Ising network of five spins with a uniform cavity mode

With Pauli matrices X, Y, Z, and no cut-off on the quanta, whose energy is the unit,
H = h + a†a + gV(a + a†), g = 0.3,
h = 0.25(X₁ + X₂ + X₃ + X₄ + X₅) + Z₁Z₂ + Z₁Z₄ + Z₂Z₃ + Z₂Z₅ + Z₃Z₄ + Z₃Z₅ + Z₄Z₅,
V = X₁ + X₂ + X₃ + X₄ + X₅.
Enclose the lowest energy E.

Bounds are rounded outwards (lower ones down, upper ones up). Gaps come from the printed numbers.

h has the lowest level −5.0988. With |A|² = A†A, dropping |a + gV|² leaves h − 0.09V² ≥ −5.792, where
V² = 5 + 2(X₁X₂ + X₁X₃ + X₁X₄ + X₁X₅ + X₂X₃ + X₂X₄ + X₂X₅ + X₃X₄ + X₃X₅ + X₄X₅).
The bound ignores the commutators
C = [h, V] = 2i(Y₁Z₂ + Z₁Y₂ + Y₁Z₄ + Z₁Y₄ + Y₂Z₃ + Z₂Y₃ + Y₂Z₅ + Z₂Y₅ + Y₃Z₄ + Z₃Y₄ + Y₃Z₅ + Z₃Y₅ + Y₄Z₅ + Z₄Y₅),
D = [V, C] = 8(Y₁Y₂ − Z₁Z₂ + Y₁Y₄ − Z₁Z₄ + Y₂Y₃ − Z₂Z₃ + Y₂Y₅ − Z₂Z₅ + Y₃Y₄ − Z₃Z₄ + Y₃Y₅ − Z₃Z₅ + Y₄Y₅ − Z₄Z₅),
C†C = 56 + 8(X₁X₂ + X₁X₄ + X₂X₃ + Y₂Y₃ + Z₂Z₃ + X₂X₅ + Y₂Y₅ + Z₂Z₅ + X₃X₄ + Y₃Y₄ + Z₃Z₄ + X₃X₅ + X₄X₅ + Y₄Y₅ + Z₄Z₅) + 16(Y₁Y₃ + Z₁Z₃ + Y₁Y₅ + Z₁Z₅ + Y₃Y₅ + Z₃Z₅) + 24(Y₂Y₄ + Z₂Z₄) + 8(Y₁Y₂Z₃Z₄ + Y₁Z₂Z₃Y₄ + Z₁Y₂Y₃Z₄ + Z₁Z₂Y₃Y₄ + Y₁Z₂Y₃Z₅ + Y₁Z₂Z₃Y₅ + Z₁Y₂Y₃Z₅ + Z₁Y₂Z₃Y₅ + Y₁Y₂Z₄Z₅ + Y₁Z₂Y₄Z₅ + Z₁Y₂Z₄Y₅ + Z₁Z₂Y₄Y₅ + Y₁Y₃Z₄Z₅ + Y₁Z₃Z₄Y₅ + Z₁Y₃Y₄Z₅ + Z₁Z₃Y₄Y₅ + Y₂Y₃Z₄Z₅ + Y₂Z₃Z₄Y₅ + Z₂Y₃Y₄Z₅ + Z₂Z₃Y₄Y₅) + 16(Y₁Z₂Y₃Z₄ + Z₁Y₂Z₃Y₄ + Y₁Z₂Z₄Y₅ + Z₁Y₂Y₄Z₅ + Y₂Z₃Y₄Z₅ + Z₂Y₃Z₄Y₅).

Eigenstates have ⟨[H, Va]⟩ = ⟨(C − V)a − gV²⟩ = 0. Adding cg times this and its adjoint turns the square into |a + g(1 − c)V − gcC|², and leaves h − g²[(1 + c²)V² − c(1 − c)D + c²C†C]. Its lowest level, a lower bound on E for any c, is at least −5.630 at c = 0.05, −5.537 at 0.1, −5.514 at 0.15, −5.566 at 0.2 and −5.696 at 0.25 (near the best of eleven values tried, 10 ms in all). For c = 0.15 the operator is
h − 0.092025V² + 0.011475D − 0.002025C†C.

The adiabatic bound works with the coordinate q = (a + a†)/2 instead. The zero-point energy of an oscillator of frequency κ gives a†a ≥ (1 − κ²)q² − (1 − κ)/2, and what is left can be minimized at each q. The lowest level of h + 0.6qV is concave in q, so it lies above its chords, and its slope is at most 3 in size. At q = −1.75, −1.5, …, 1.75 it is at least −6.045, −5.681, −5.399, −5.194, −5.064, −5.004, −5.016, −5.099, −5.254, −5.484, −5.794, −6.184, −6.65, −7.178, −7.755. With κ = 0.35 the worst piece is −4.624 − 1.56q + 0.8775q² − 0.325, at q ≈ 0.889, so E ≥ −5.643. A finer and wider grid gives −5.634 at κ = 0.35, and a coherent state at q = 0.625 gives E ≤ −5.237.

Ritz gives −5.265 with 1 quantum, −5.330 with 2, −5.3739 with 4 and −5.380390 with 8. From below, E ≥ x if every 32×32 pivot Fₙ = h + n − x − (n + 1)g²VFₙ₊₁⁻¹V is positive, where a completed square shows Fₙ ≥ n/2 for large n. With that and Ritz at 21 quanta, E is in [−5.3804128, −5.3804127] (50 ms). Relative to the shift from h's level (≈ 0.282) the gaps are 146% (square), 47% (commutator) and 90% (adiabatic).

uncertified means | h | V² | D | C†C
lowest level at c = 0 | −4.84 | 10.53 | 43.81 | 93.62
at c = 0.15 | −4.81 | 10.75 | 41.79 | 96.81
Ritz state, with ⟨a†a⟩ ≈ 0.44 | −4.74 | 10.13 | 40.07 | 101.00

As g varies, with the lower bounds on the left:
g | square | commutator (c) | adiabatic (κ) | E | coherent state
0.075 | −5.132 | −5.116 (0.15) | −5.169 (0.92) | [−5.110, −5.109] | −5.102
0.15 | −5.235 | −5.169 (0.15) | −5.265 (0.8) | [−5.143, −5.142] | −5.115
0.225 | −5.434 | −5.279 (0.15) | −5.402 (0.6) | [−5.215, −5.214] | −5.145
0.3 | −5.792 | −5.514 (0.15) | −5.634 (0.35) | [−5.381, −5.380] | −5.237
0.45 | −7.512 | −7.196 (0.1) | −7.526 (0.05) | [−7.079, −7.078] | −7.039
0.6 | −10.943 | −10.735 (0.05) | −11.174 (0.05) | [−10.688, −10.687] | −10.673